Truncating the repulsion without losing the lower bound: H₇⁻ as a flat ring with equal angles and spacing 1.75 Å (triplet), in 6-311G

H₇⁻, as a flat ring with equal angles and spacing 1.75 Å. Its nuclei are fixed at these points, in Å:
H1 0 0 2.017
H2 1.577 0 1.257
H3 1.966 0 −0.449
H4 0.875 0 −1.817
H5 −0.875 0 −1.817
H6 −1.966 0 −0.449
H7 −1.577 0 1.257
We keep all 8 electrons in 21 localized ROHF/6-311G orbitals of the triplet. Filled in Hartree–Fock: 1 = σ(H1–H7–H6), 2 = σ(H2–H3–H4), 3 = σ(H4–H5–H6). Half filled: 4 = s(H1) − s(H3) − s(H6), 5 = s(H2) − s(H4) + s(H5) − s(H7). Empty: 6 = s(H1) − s(H2) + s(H3) − s(H4), 7 = s(H1) − s(H5) + s(H6) − s(H7). Outer (empty, and beyond the valence shells): 8–9 = s, s′ on H1; 10–11 = s, s′ on H2; 12–13 = s, s′ on H3; 14–15 = s, s′ on H4; 16–17 = s, s′ on H5; 18–19 = s, s′ on H6; 20–21 = s, s′ on H7.

H is the Hamiltonian in these orbitals, defined by its integrals rounded to doubles, and E₀ is its lowest triplet energy, in this finite basis and not the continuum. Energies are in millihartree, measured from the Hartree–Fock energy, rounded to −3.46818 hartree. Hartree–Fock means the solution that our iterations reach, which need not be the lowest. Bounds are proved, rounding errors included, and other numbers are only computed. The bounds are rounded outwards, and the windows between them come from the printed numbers. A solve can stop short of its optimum, usually by under 0.1 millihartree, so two solves of the same program can differ slightly.

A lower bound comes from a semidefinite program that writes H minus the bound as a sum of squares, plus terms that vanish at this electron number and spin. The P, Q and G conditions supply the squares O†O in which O is a sum of terms a_p a_q (P), of terms a†_p a†_q (Q), or of terms a†_p a_q and a constant (G). The T2′ condition supplies (C + u)†(C + u) + (C + v)(C + v)†, whose three-body parts cancel. Here C is a sum of cubic terms a†_p a_q a_r, and u and v are sums of single annihilators. We take the state with S_z = S, and use the terms of T2′ that change S_z by ½. The dual program minimizes the energy over one- and two-electron density matrices that give the vanishing terms a zero mean and no allowed square a negative one. No real state need have these relaxed density matrices.

An upper bound comes from a trial state, for which we try two or more choices of orbitals and starting point, suggested by a rough solve with T2′, and keep the most promising. Apart from the bound, we compute the state's second-order perturbation correction, from a random sample of its terms if there are too many to sum.

A selected-CI trial state of about 500,000 determinants in natural orbitals gives E₀ ≤ −181.3, and second-order perturbation theory would lower its energy by 0.04. P, Q and G give E₀ ≥ −209.8, so the window between the bounds is 28.5 wide. Adding T2′ gives E₀ ≥ −186.2, a window of 4.9.

Large calculations often approximate the integrals by a few factors, but simply dropping the rest could move the energy either way. Here is a truncation that can only lower it. As a matrix on the 21·22/2 = 231 pairs of orbitals, (pq|rs) is positive semidefinite, so it is a sum of products L_pq L_rs, with symmetric factors L. Let L̂ = Σ L_pq a†_p a_q, summed over spin. Each factor contributes ½L̂² to H, less a one-electron term that cancels the self-repulsion. We keep every one-electron term. But for all except the first k factors we replace ½L̂² by its tangent ℓL̂ − ½ℓ², which lowers H by the square ½(L̂ − ℓ)². We then bound what is left with P, Q, G and T2′.

With ℓ equal to the trial state's mean of L̂, the loss is, to first order, half the sum of the dropped factors' variances, unless the truncation brings another state down. Any orthogonal mixing of the factors gives the same integrals, so we compare four ways to choose them. For each we show some factors, with their largest elements L_pq in √hartree, and then truncate further and further.

Eigenvectors. Diagonalize the matrix (pq|rs) on ordered pairs, and take the largest eigenvalues first.
factor | largest elements | Σ L_pq² | variance in the trial state
1 | 0.55 at 15,15: outer s′(H4), outer s′(H4); 0.55 at 17,17; 0.55 at 13,13 | 5100 | 41
2 | 0.53 at 13,13: outer s′(H3), outer s′(H3); −0.53 at 19,19; −0.42 at 21,21 | 2100 | 160
3 | 0.54 at 9,9: outer s′(H1), outer s′(H1); −0.49 at 17,17; −0.49 at 15,15 | 2100 | 160
5 | 0.44 at 21,21: outer s′(H7), outer s′(H7); −0.44 at 11,11; −0.36 at 17,17 | 1500 | 200
10 | 0.15 at 12,12: outer s(H3), outer s(H3); −0.15 at 18,18; −0.12 at 20,20 | 340 | 100
18 | 0.06 at 8,8: outer s(H1), outer s(H1); −0.06 at 12,12; −0.06 at 18,18 | 60 | 24
42 | 0.02 at 16,14: outer s(H5), outer s(H4); −0.02 at 20,8; −0.02 at 10,8 | 9.5 | 2.4
Keeping the first k:
k | largest error in an integral | half the dropped variance in Hartree–Fock | in the trial state | E₀ ≥ | loss
123 | 1.9×10⁻⁴ | 0.0030 | 0.0030 | −186.2 | within rounding
97 | 0.016 | 0.066 | 0.073 | −186.2 | within rounding
69 | 0.077 | 1.2 | 1.3 | −187.5 | 1.3
49 | 0.54 | 6.4 | 6.8 | −193.0 | 6.8
33 | 2.2 | 26 | 27 | −213.4 | 27.2
23 | 8.4 | 64 | 64 | −250.6 | 64.4

Pivoted Cholesky. Each factor removes the largest remaining diagonal element (pq|pq).
factor | largest elements | Σ L_pq² | variance in the trial state
1 | 1.00 at 9,9: outer s′(H1), outer s′(H1); 0.40 at 8,8; 0.39 at 1,1 | 2700 | 140
2 | 0.99 at 15,15: outer s′(H4), outer s′(H4); 0.39 at 14,14; 0.32 at 3,3 | 2500 | 150
3 | 0.98 at 19,19: outer s′(H6), outer s′(H6); 0.37 at 18,18; 0.35 at 7,7 | 2200 | 160
5 | 0.92 at 17,17: outer s′(H5), outer s′(H5); 0.30 at 16,16; 0.29 at 3,3 | 1800 | 180
6 | 0.92 at 21,21: outer s′(H7), outer s′(H7); 0.30 at 20,20; 0.27 at 1,1 | 1700 | 180
17 | 0.14 at 3,3: σ(H4–H5–H6), σ(H4–H5–H6); −0.09 at 17,3; −0.05 at 17,5 | 130 | 49
34 | 0.07 at 12,10: outer s(H3), outer s(H2); −0.04 at 10,2; −0.04 at 12,2 | 21 | 6.4
Keeping the first k:
k | largest error in an integral | half the dropped variance in Hartree–Fock | in the trial state | E₀ ≥ | loss
123 | 0.0012 | 0.016 | 0.016 | −186.2 | within rounding
97 | 0.040 | 0.53 | 0.54 | −186.7 | 0.5
69 | 0.33 | 3.0 | 3.1 | −189.3 | 3.1
49 | 1.2 | 22 | 22 | −208.2 | 22.0
33 | 4.5 | 58 | 55 | −241.9 | 55.7
23 | 7.9 | 170 | 150 | −334.8 | 148.6

Fluctuations in Hartree–Fock. Mix the factors so that their covariance matrix in Hartree–Fock is diagonal, and take the largest variance first. To break ties, we first add 10⁻⁴ times their overlap matrix Σ L_pq L′_pq.
factor | largest elements | Σ L_pq² | variance in the trial state
1 | 0.43 at 11,11: outer s′(H2), outer s′(H2); −0.43 at 21,21; −0.34 at 15,15 | 1400 | 200
2 | 0.43 at 9,9: outer s′(H1), outer s′(H1); −0.40 at 13,13; −0.40 at 19,19 | 1400 | 200
3 | 0.39 at 17,17: outer s′(H5), outer s′(H5); −0.39 at 15,15; −0.31 at 19,19 | 1200 | 210
5 | 0.52 at 9,9: outer s′(H1), outer s′(H1); −0.47 at 15,15; −0.47 at 17,17 | 2000 | 180
17 | 0.08 at 8,8: outer s(H1), outer s(H1); 0.08 at 9,9; −0.08 at 18,18 | 82 | 21
18 | 0.08 at 20,20: outer s(H7), outer s(H7); −0.08 at 10,10; 0.08 at 21,21 | 82 | 21
27 | 0.03 at 20,8: outer s(H7), outer s(H1); −0.03 at 10,8; −0.02 at 20,18 | 19 | 4.8
Keeping the first k:
k | largest error in an integral | half the dropped variance in Hartree–Fock | in the trial state | E₀ ≥ | loss
123 | 0.0039 | under 0.001 | 0.0017 | −186.2 | within rounding
97 | 0.048 | under 0.001 | 0.044 | −186.2 | within rounding
69 | 14 | 0.0038 | 0.43 | −186.6 | 0.4
49 | 33 | 0.41 | 1.5 | −187.7 | 1.5
33 | 220 | 4.6 | 7.7 | −194.3 | 8.1
23 | 230 | 25 | 29 | −215.9 | 29.7

Fluctuations in the trial state. Do the same with their covariance in the trial state.
factor | largest elements | Σ L_pq² | variance in the trial state
1 | 0.40 at 15,15: outer s′(H4), outer s′(H4); −0.39 at 17,17; −0.32 at 13,13 | 1200 | 220
2 | 0.40 at 9,9: outer s′(H1), outer s′(H1); −0.37 at 21,21; −0.36 at 11,11 | 1200 | 220
3 | 0.43 at 11,11: outer s′(H2), outer s′(H2); −0.40 at 21,21; −0.37 at 15,15 | 1400 | 210
5 | 0.47 at 9,9: outer s′(H1), outer s′(H1); −0.43 at 17,17; −0.42 at 15,15 | 1600 | 190
29 | 0.02 at 9,9: outer s′(H1), outer s′(H1); −0.02 at 15,15; −0.01 at 10,4 | 9.7 | 3.6
31 | 0.06 at 13,13: outer s′(H3), outer s′(H3); −0.06 at 19,19; −0.05 at 21,21 | 29 | 3.1
33 | 0.02 at 14,12: outer s(H4), outer s(H3); −0.02 at 18,16; −0.02 at 10,8 | 11 | 2.5
Keeping the first k:
k | largest error in an integral | half the dropped variance in Hartree–Fock | in the trial state | E₀ ≥ | loss
123 | 0.0053 | under 0.001 | under 0.001 | −186.2 | within rounding
97 | 0.044 | 0.0016 | 0.0044 | −186.2 | within rounding
69 | 11 | 0.064 | 0.14 | −186.3 | 0.1
49 | 30 | 0.64 | 1.1 | −187.3 | 1.1
33 | 210 | 5.0 | 6.7 | −193.1 | 6.9
23 | 220 | 25 | 29 | −215.5 | 29.3

The point ℓ can matter too. Any other choice adds ½ Σ (⟨L̂⟩ − ℓ)² to the first-order loss. Keeping 49 eigenvectors:
ℓ for each factor | that addition, in the trial state | E₀ ≥ | loss
its mean in the trial state | 0 | −193.0 | 6.8
its mean in Hartree–Fock | 0.076 | −193.1 | 6.9
0 | 2.6 | −195.6 | 9.4

Among these tries, the fewest factors that still beat P, Q and G on the whole H are 33 for Hartree–Fock fluctuations, 33 for trial-state fluctuations, 49 for eigenvectors and 49 for Cholesky factors.